A lower bound worked in full for triplet PCN with C–P at 2.5 Å, (4e, 4o)

The model geometry, chosen for the triplet, is linear, with these bond lengths in Å: C–N 1.18; C–P 1.72. From there C–P is set to 2.5 Å, the pieces moving rigidly. H is the Coulomb Hamiltonian of 4 electrons in the 4 natural orbitals of a ³A₂ CASSCF/cc-pVDZ solution, with 12 inner orbitals (8 a₁, 2 b₁, 2 b₂) kept full.

Orbitals (C2v labels; main atomic weights):
1 (a₁): σ(C–P); P 3p 35%, C 2p 35%
2 (b₁), 3 (b₂): P 3pπ
4 (a₁): σ*(C–P); P 3p 61%, C 2s 17%

With E_pq = Σ_σ a†_pσ a_qσ, and leaving out the constant energy of the nuclei and inner orbitals, H = Σ h_pq E_pq + ½ Σ (pq|rs)(E_pq E_rs − δ_qr E_ps). The integrals below, rounded to whole millihartrees (mEh), define this finite model, whose lower bounds say nothing about the continuum. Those not related to them by permutation symmetry are zero.
h₁₁ = −1521, h₂₂ = −1357, h₃₃ = −1357, h₄₄ = −1286, h₁₄ = 15
(11|11) = 464, (22|22) = 430, (33|33) = 430, (44|44) = 438, (11|22) = 282, (11|33) = 282, (11|44) = 430, (22|33) = 382, (22|44) = 329, (33|44) = 329
(12|12) = 9, (13|13) = 9, (14|14) = 142, (23|23) = 24, (24|24) = 17, (34|34) = 17
(11|14) = 102, (12|24) = −10, (13|34) = −10, (14|22) = −72, (14|33) = −72, (14|44) = 51

Enclose its lowest triplet energy E by a trial state and a certificate short enough to check.

Energy bounds are rounded outwards (lower ones down, upper ones up), and floors on eigenvalues and the certificate's constant are rounded down. Gaps come from the printed energies.

The determinant Φ with occupations |2110⟩ and parallel open spins has E₀ = 2h₁₁ + h₂₂ + h₃₃ + (11|11) + 2(11|22) + 2(11|33) + (22|33) − (12|12) − (13|13) − (23|23) = −3824. These orthogonal functions have its spin:
E₄₁²Φ/2, with coupling to Φ (14|14) = 142, lies −2h₁₁ + 2h₄₄ − (11|11) + (44|44) − 2(11|22) − 2(11|33) + 2(22|44) + 2(33|44) + (12|12) + (13|13) − (24|24) − (34|34) = 616 above it
E₄₂E₂₁Φ, with squared norm 2 and coupling to Φ h₁₄ + (11|14) + (12|24) + (14|22) + (14|33) = −37
E₃₁E₄₃Φ, with squared norm 2 and coupling to Φ −h₁₄ − (11|14) + (12|24) + 2(13|34) − (14|22) − (14|33) = −3
On Φ and these, H − E₀ has the lower triangle [0; 142, 616; −37, −48, 498; −3, 88, −140, 466]. The coefficients 1, −0.22, 0.06, 0.06 give E ≤ −3824 − 36.0592/1.0628 ≤ −3857.92. Full CI, which is numerically exact, gives E ≤ −3857.935, so the correlation energy E₀ − E is 33.935 mEh.

On 4 electrons, H is a sum over pairs of K = (h + h′)/3 + v, where h and h′ act on the pair's two electrons and v is their repulsion. A triplet has on average 2 singlet and 4 triplet pairs. Each costs at least K's lowest eigenvalue for its spin (the D condition). The normalized pair 11 has 2×(−1521)/3 + 464 = −550.0, and 12 has (−1521 − 1357)/3 + 282 ± 9. Here are K's blocks, as rounded lower triangles, each with a floor on its eigenvalues that was proved by exact elimination.
Singlet 11, 14, 22, 33, 44: [−550.0; 151.3, −363.7; 9.0, −14.1, −474.7; 9.0, −14.1, 24.0, −474.7; 142.0, 79.2, 17.0, 17.0, −419.3] ≥ −670.9
Singlet 12, 24: [−668.3; −77.0, −535.0] ≥ −703.6
Singlet 13, 34: [−668.3; −77.0, −535.0] ≥ −703.6
Singlet 23: at least −498.7
Triplet 12, 24: [−686.3; 57.0, −569.0] ≥ −709.5
Triplet 13, 34: [−686.3; 57.0, −569.0] ≥ −709.5
Triplet 14: at least −647.7
Triplet 23: at least −546.7
So E ≥ −2×703.6 − 4×709.5 = −4245.2, a gap of 1141% of the correlation energy.

Holes give the Q condition. The full shell has the Fock elements F₁₁ = −1521 + 464 + 2×282 − 9 + 2×282 − 9 + 2×430 − 142 = 771, F₂₂ = −1357 + 430 + 2×282 − 9 + 2×382 − 24 + 2×329 − 17 = 1009, F₃₃ = −1357 + 430 + 2×282 − 9 + 2×382 − 24 + 2×329 − 17 = 1009, F₄₄ = −1286 + 438 + 2×430 − 142 + 2×329 − 17 + 2×329 − 17 = 1152 and F₁₄ = −100, and the energy tr(h + F) = −1580. Its 4 holes have −F for h and the same repulsion, and form 2 singlet and 4 triplet pairs.
Singlet 11, 14, 22, 33, 44: [−50.0; 191.4, −69.0; 9.0, −14.1, −242.7; 9.0, −14.1, 24.0, −242.7; 142.0, 119.3, 17.0, 17.0, −330.0] ≥ −398.7
Singlet 12, 24: [−302.3; −48.7, −374.3] ≥ −398.9
Singlet 13, 34: [−302.3; −48.7, −374.3] ≥ −398.9
Singlet 23: at least −266.7
Triplet 12, 24: [−320.3; 28.7, −408.3] ≥ −416.9
Triplet 13, 34: [−320.3; 28.7, −408.3] ≥ −416.9
Triplet 14: −353.0
Triplet 23: at least −314.7
So E ≥ −1580 − 2×398.9 − 4×416.9 = −4045.4, a gap of 552%.

Subtracting squares first does better. Let γ_pq = ⟨E_pq⟩ and Γ_pq,rs = Σ_στ ⟨a†_pσ a†_qτ a_sτ a_rσ⟩ = Γ_qp,sr = Γ_rs,pq in a real state, so that ⟨H⟩ = Σ h_pq γ_pq + ½ Σ (pr|qs) Γ_pq,rs. ‖B‖² is ⟨B†B⟩ summed over any spin components, P†_pq = a†_p↑a†_q↓ + a†_q↑a†_p↓ (one term if p = q), and σ_pq = a†_p σ a_q with Pauli's matrices.
s₁ = ‖P†₁₁ + 0.91P†₁₄ + 0.24P†₄₄‖² = 2.7138 − 1.8281γ₁₁ − 0.8857γ₄₄ − 2.2568γ₁₄ + 0.5Γ₁₁,₁₁ + 0.8281Γ₁₄,₁₄ + 0.8281Γ₁₄,₄₁ + 0.0288Γ₄₄,₄₄ + 1.82Γ₁₁,₁₄ + 0.24Γ₁₁,₄₄ + 0.4368Γ₁₄,₄₄
s₂ = ‖E₂₂ + E₃₃ − 0.99E₁₁ − 0.71E₄₄‖² = 0.9801γ₁₁ + γ₂₂ + γ₃₃ + 0.5041γ₄₄ + 0.9801Γ₁₁,₁₁ − 1.98Γ₁₂,₁₂ − 1.98Γ₁₃,₁₃ + 1.4058Γ₁₄,₁₄ + Γ₂₂,₂₂ + 2Γ₂₃,₂₃ − 1.42Γ₂₄,₂₄ + Γ₃₃,₃₃ − 1.42Γ₃₄,₃₄ + 0.5041Γ₄₄,₄₄
s₃ = ‖σ₁₄ − 0.22σ₄₁ + 0.09σ₂₂ + 0.09σ₃₃‖² = 0.1452γ₁₁ + 0.0243γ₂₂ + 0.0243γ₃₃ + 3γ₄₄ − 2.0968Γ₁₄,₁₄ − 1.0484Γ₁₄,₄₁ − 0.0243Γ₂₂,₂₂ − 0.0162Γ₂₃,₂₃ − 0.0324Γ₂₃,₃₂ − 0.0243Γ₃₃,₃₃ + 1.32Γ₁₁,₄₄ − 0.2808Γ₁₂,₂₄ − 0.1404Γ₁₂,₄₂ − 0.2808Γ₁₃,₃₄ − 0.1404Γ₁₃,₄₃
s₄ = ‖P†₁₁ + 0.32P†₂₂ + 0.32P†₃₃ + 0.23P†₄₄‖² = 1.2577 − γ₁₁ − 0.1024γ₂₂ − 0.1024γ₃₃ − 0.0529γ₄₄ + 0.5Γ₁₁,₁₁ + 0.0512Γ₂₂,₂₂ + 0.0512Γ₃₃,₃₃ + 0.02645Γ₄₄,₄₄ + 0.32Γ₁₁,₂₂ + 0.32Γ₁₁,₃₃ + 0.23Γ₁₁,₄₄ + 0.1024Γ₂₂,₃₃ + 0.0736Γ₂₂,₄₄ + 0.0736Γ₃₃,₄₄

In ⟨H⟩ − 163.2s₁ − 9.3s₂ − 58s₃ − 15.3s₄, these coefficients change:
constant: −2.7138×163.2 − 1.2577×15.3 ≥ −462.14
γ₁₁: −1521 + 1.8281×163.2 − 0.9801×9.3 − 0.1452×58 + 15.3 ≈ −1224.89
γ₂₂: −1357 − 9.3 − 0.0243×58 + 0.1024×15.3 ≈ −1366.14
γ₃₃: −1357 − 9.3 − 0.0243×58 + 0.1024×15.3 ≈ −1366.14
γ₄₄: −1286 + 0.8857×163.2 − 0.5041×9.3 − 3×58 + 0.0529×15.3 ≈ −1319.33
γ₁₄: 30 + 2.2568×163.2 ≈ 398.31
Γ₁₁,₁₁: 232 − 0.5×163.2 − 0.9801×9.3 − 0.5×15.3 ≈ 133.64
Γ₁₂,₁₂: 282 + 1.98×9.3 ≈ 300.41
Γ₁₃,₁₃: 282 + 1.98×9.3 ≈ 300.41
Γ₁₄,₁₄: 430 − 0.8281×163.2 − 1.4058×9.3 + 2.0968×58 ≈ 403.39
Γ₁₄,₄₁: 142 − 0.8281×163.2 + 1.0484×58 ≈ 67.66
Γ₂₂,₂₂: 215 − 9.3 + 0.0243×58 − 0.0512×15.3 ≈ 206.33
Γ₂₃,₂₃: 382 − 2×9.3 + 0.0162×58 ≈ 364.34
Γ₂₃,₃₂: 24 + 0.0324×58 ≈ 25.88
Γ₂₄,₂₄: 329 + 1.42×9.3 ≈ 342.21
Γ₃₃,₃₃: 215 − 9.3 + 0.0243×58 − 0.0512×15.3 ≈ 206.33
Γ₃₄,₃₄: 329 + 1.42×9.3 ≈ 342.21
Γ₄₄,₄₄: 219 − 0.0288×163.2 − 0.5041×9.3 − 0.02645×15.3 ≈ 209.21
Γ₁₁,₁₄: 204 − 1.82×163.2 ≈ −93.02
Γ₁₁,₂₂: 9 − 0.32×15.3 ≈ 4.1
Γ₁₁,₃₃: 9 − 0.32×15.3 ≈ 4.1
Γ₁₁,₄₄: 142 − 0.24×163.2 − 1.32×58 − 0.23×15.3 ≈ 22.75
Γ₁₂,₂₄: −20 + 0.2808×58 ≈ −3.71
Γ₁₂,₄₂: −144 + 0.1404×58 ≈ −135.86
Γ₁₃,₃₄: −20 + 0.2808×58 ≈ −3.71
Γ₁₃,₄₃: −144 + 0.1404×58 ≈ −135.86
Γ₁₄,₄₄: 102 − 0.4368×163.2 ≈ 30.71
Γ₂₂,₃₃: 24 − 0.1024×15.3 ≈ 22.43
Γ₂₂,₄₄: 17 − 0.0736×15.3 ≈ 15.87
Γ₃₃,₄₄: 17 − 0.0736×15.3 ≈ 15.87
Sharing each, unrounded, among its equal moments gives new integrals, and a new K.
Singlet 11, 14, 22, 33, 44: [−549.32; 28.10, −377.02; 4.10, −14.14, −498.11; 4.10, −14.14, 22.43, −498.11; 22.75, 115.60, 15.87, 15.87, −461.14] ≥ −554.87
Singlet 12, 24: [−554.26; −3.40, −535.95] ≥ −554.88
Singlet 13, 34: [−554.26; −3.40, −535.95] ≥ −554.88
Singlet 23: at least −520.55
Triplet 12, 24: [−572.26; −0.31, −569.95] ≥ −572.31
Triplet 13, 34: [−572.26; −0.31, −569.95] ≥ −572.31
Triplet 14: at least −512.35
Triplet 23: at least −572.31
So E ≥ −462.14 − 2×554.88 − 4×572.31 = −3861.14, a gap of 9.4%, and with the short trial state −3861.14 ≤ E ≤ −3857.92.

What each square buys, with the weights optimized afresh each time:
square | E ≥ with those up to it | E ≥ with all but it
s₁ | −3937.7 | −4165
s₂ | −3919.0 | −3889.2
s₃ | −3865.1 | −3919.0
s₄ | −3861.1 | −3865.1

A semidefinite program over all squares of aa, a†a† and a†a (DQG) certifies −3859.164 (a gap of 3.6%, in 0.03 s). Adding T1 and T2′, the sums of two squares of cubic operators whose three-electron terms cancel, gives −3857.936 (exact but for rounding).